Bounds on LiHe₂H⁶⁺ (line, R = 0.8 bohr) carried over from other molecules

Two electrons move in the continuum around fixed nuclei: He(1), Li, He(2) and H lie on a line in that order, with spacing R, where R = 0.8. In atomic units Ĥ = h₁ + h₂ + 1/r₁₂, with h = −∇²/2 − 2/r_He(1) − 3/r_Li − 2/r_He(2) − 1/r_H. Energies omit the nuclear repulsion, 2/0.8 + 2·6/0.8 + 3/1.6 + 4/1.6 + 2/2.4 ≈ 22.708. The point group is C∞v, of whose rotations about the z axis only multiples of 45° are used to sort the states. How well do certified results for other charges and sizes bound the energy E of its lowest singlet and triplet, with no new integral?

Bounds are rounded outwards (lower ones down, upper ones up), with L/κ and its weighted sum rounded down and the cost of missing charge up. Percentages come from the printed numbers.

Let another molecule have the certified lower bound L, and fit on some of these centres when enlarged κ times. Scaling gives κT − ΣZ/r + 1/r₁₂ ≥ L/κ with its charges Z, where T is the kinetic energy. From a library of solved molecules of comparable charge and size, a linear program picks some, with weights w that use no more repulsion than Ĥ has (Σw ≤ 1), and leave a share t = 1 − Σwκ ≥ 0 of T. If charges totalling z are missing once w is rounded down, they and tT are bounded like a hydrogenic atom, which costs z²/t for singlets and 5z²/(8t) for triplets. Then E is at least Σ wL/κ less that cost. Each row names a molecule, its charges and the centres that it is put on, and κ is the first two centres' distance here over that in the molecule (rounded up if irrational).

singlets of diatomics | L | κ | Z at He(1) | Z at Li | Z at He(2) | Z at H | L/κ | w
Li₂⁴⁺ (3, 3) on Li, He(2) | −13.512 | 0.8/1.25 = 0.64 | 0 | 3 | 3 | 0 | −21.113 | 0.204
Be₂⁶⁺ (4, 4) on He(1), Li | −26.344 | 0.8/0.8 = 1 | 4 | 4 | 0 | 0 | −26.344 | 0.25
Be₂⁶⁺ (4, 4) on Li, He(2) | −26.344 | 0.8/0.8 = 1 | 0 | 4 | 4 | 0 | −26.344 | 0.096
Be₂⁶⁺ (4, 4) on Li, H | −20.757 | 1.6/1.5 = 16/15 | 0 | 4 | 0 | 4 | −19.460 | 0.244
B₂⁸⁺ (5, 5) on He(1), He(2) | −32.327 | 1.6/1.25 = 1.28 | 5 | 0 | 5 | 0 | −25.256 | 0.2
B₂⁸⁺ (5, 5) on Li, H | −32.327 | 1.6/1.25 = 1.28 | 0 | 5 | 0 | 5 | −25.256 | 0.004
weighted sum |  | 37423/37500 | 2 | 2.992 | 1.996 | 0.996 | −23.3226 | 0.998

With z = 0.008 + 0.004 + 0.004 and t = 77/37500, E ≥ −23.3226 − 0.1247 = −23.4473.

singlets of up to three centres | L | κ | Z at He(1) | Z at Li | Z at He(2) | Z at H | L/κ | w
He₂H³⁺ (1, 2, 2) on He(1), Li, H | −6.339 | 0.8/1.25 = 0.64 | 1 | 2 | 0 | 2 | −9.905 | 5/52
Li₂He⁶⁺ (2, 3, 3) on He(1), Li, H | −14.513 | 0.8/1 = 0.8 | 2 | 3 | 0 | 3 | −18.142 | 3/26
LiHeH⁴⁺ (3, 1, 2) on Li, He(2), H | −12.679 | 0.8/0.8 = 1 | 0 | 3 | 1 | 2 | −12.679 | 3/13
Li₃⁷⁺ (3, 3, 3) on He(1), Li, He(2) | −22.936 | 0.8/0.8 = 1 | 3 | 3 | 3 | 0 | −22.936 | 6/13
Be₂Li⁹⁺ (4, 4, 3) on He(2), Li, He(1) | −42.187 | 0.8/0.5 = 1.6 | 3 | 4 | 4 | 0 | −26.367 | 5/52
weighted sum |  | 1 | 2 | 3 | 2 | 1 | −19.0928 | 1

No charge is missing, so E ≥ −19.0928.

singlets of up to four centres | L | κ | Z at He(1) | Z at Li | Z at He(2) | Z at H | L/κ | w
Li₃⁷⁺ (3, 3, 3) on He(1), Li, He(2) | −22.936 | 0.8/0.8 = 1 | 3 | 3 | 3 | 0 | −22.936 | 0.5
LiHeH₂⁵⁺ (2, 1, 3, 1) on H, He(2), Li, He(1) | −14.812 | 0.8/0.8 = 1 | 1 | 3 | 1 | 2 | −14.812 | 0.5
weighted sum |  | 1 | 2 | 3 | 2 | 1 | −18.8740 | 1

No charge is missing, so E ≥ −18.8740. From above, the library's best singlet trial function for this shape, that of LiH₃⁴⁺ (1, 3, 1, 1) on He(1), Li, He(2), H, with κ = 1, has T ≤ 7.839, 1/r₁₂ ≤ 1.639 and Σ1/r ≥ 2.418 at He(1), 5.526 at Li, 2.607 at He(2) and 1.315 at H, so E ≤ 7.839 + (1.639 − 2·2.418 − 3·5.526 − 2·2.607 − 1.315) ≤ −18.465.

triplets of diatomics | L | κ | Z at He(1) | Z at Li | Z at He(2) | Z at H | L/κ | w
LiHe³⁺ (3, 2) on Li, H | −8.111 | 1.6/2.5 = 0.64 | 0 | 3 | 0 | 2 | −12.674 | 0.314
BeLi⁵⁺ (4, 3) on Li, He(1) | −19.152 | 0.8/0.8 = 1 | 3 | 4 | 0 | 0 | −19.152 | 0.182
BeLi⁵⁺ (4, 3) on Li, He(2) | −19.152 | 0.8/0.8 = 1 | 0 | 4 | 3 | 0 | −19.152 | 0.182
B₂⁸⁺ (5, 5) on He(1), He(2) | −32.235 | 1.6/1.25 = 1.28 | 5 | 0 | 5 | 0 | −25.184 | 0.021
C₂¹⁰⁺ (6, 6) on He(1), He(2) | −44.837 | 1.6/1.25 = 1.28 | 6 | 0 | 6 | 0 | −35.029 | 0.223
OB¹¹⁺ (8, 5) on Li, H | −56.676 | 1.6/1 = 1.6 | 0 | 8 | 0 | 5 | −35.423 | 0.074
weighted sum |  | 0.99568 | 1.989 | 2.99 | 1.989 | 0.998 | −21.9126 | 0.996

With z = 0.011 + 0.01 + 0.011 + 0.002 and t = 0.00432, E ≥ −21.9126 − 0.1673 = −22.0799.

triplets of up to three centres | L | κ | Z at He(1) | Z at Li | Z at He(2) | Z at H | L/κ | w
LiHe₂⁵⁺ (2, 3, 2) on He(1), Li, H | −11.614 | 0.8/1 = 0.8 | 2 | 3 | 0 | 2 | −14.518 | 1/6
Li₃⁷⁺ (3, 3, 3) on He(1), Li, H | −17.913 | 0.8/0.8 = 1 | 3 | 3 | 0 | 3 | −17.913 | 1/9
He₂H³⁺ (2, 2, 1) on He(2), Li, He(1) | −7.321 | 0.8/1.25 = 0.64 | 1 | 2 | 2 | 0 | −11.440 | 1/18
He₃⁴⁺ (2, 2, 2) on He(1), Li, He(2) | −9.038 | 0.8/1.25 = 0.64 | 2 | 2 | 2 | 0 | −14.122 | 2/9
LiHe₂⁵⁺ (3, 2, 2) on Li, He(2), H | −13.246 | 0.8/1 = 0.8 | 0 | 3 | 2 | 2 | −16.558 | 1/6
Be₂Li⁹⁺ (4, 4, 3) on He(2), Li, He(1) | −37.064 | 0.8/0.5 = 1.6 | 3 | 4 | 4 | 0 | −23.165 | 5/18
weighted sum |  | 1 | 2 | 3 | 2 | 1 | −17.3782 | 1

No charge is missing, so E ≥ −17.3782.

triplets of up to four centres | L | κ | Z at He(1) | Z at Li | Z at He(2) | Z at H | L/κ | w
BeLiHe⁷⁺ (3, 4, 2) on He(2), Li, He(1) | −27.721 | 0.8/0.5 = 1.6 | 2 | 4 | 3 | 0 | −17.326 | 1/28
Be₂Li⁹⁺ (4, 4, 3) on He(2), Li, He(1) | −37.064 | 0.8/0.5 = 1.6 | 3 | 4 | 4 | 0 | −23.165 | 3/14
HeH₃³⁺ (1, 2, 1, 1) on He(1), Li, He(2), H | −5.637 | 0.8/1.5 = 8/15 | 1 | 2 | 1 | 1 | −10.570 | 3/14
He₃H⁵⁺ (2, 2, 2, 1) on He(1), Li, He(2), H | −12.717 | 0.8/0.8 = 1 | 2 | 2 | 2 | 1 | −12.717 | 1/28
LiHeH₂⁵⁺ (2, 3, 1, 1) on He(1), Li, He(2), H | −13.542 | 0.8/0.8 = 1 | 2 | 3 | 1 | 1 | −13.542 | 0.25
LiHe₃⁷⁺ (2, 3, 2, 2) on He(1), Li, He(2), H | −16.204 | 0.8/1 = 0.8 | 2 | 3 | 2 | 2 | −20.255 | 0.25
weighted sum |  | 1 | 2 | 3 | 2 | 1 | −16.7512 | 1

No charge is missing, so E ≥ −16.7512. From above, the library's best triplet trial function for this shape, that of LiHeH₂⁵⁺ (1, 3, 2, 1) on He(1), Li, He(2), H, with κ = 1, has T ≤ 8.509, 1/r₁₂ ≤ 0.927 and Σ1/r ≥ 2.004 at He(1), 4.199 at Li, 3.499 at He(2) and 1.956 at H, so E ≤ 8.509 + (0.927 − 2·2.004 − 3·4.199 − 2·3.499 − 1.956) ≤ −16.123.

Solving this system directly shows the losses. In brackets is each bound's distance from the direct upper bound, relative to the ionization energy (the ion's ground energy, from a separate trial function, less this level's upper bound: −10.195 + 18.633 = 8.438 for ¹Σ⁺, −10.195 + 16.358 = 6.163 for ³Σ⁺):

spin | direct enclosure | direct, without electron repulsion | carried lower bounds | carried upper bound
singlet | [−18.6331287, −18.6330449] | −20.394 (21%) | −23.4473 (57%), −19.0928 (5.4%), −18.8740 (2.9%) | −18.465 (2.0%)
triplet | [−16.358903, −16.358559] | −17.320 (16%) | −22.0799 (93%), −17.3782 (17%), −16.7512 (6.4%) | −16.123 (3.8%)

The carried bounds alone put the triplet at least 1.7138 above the singlet.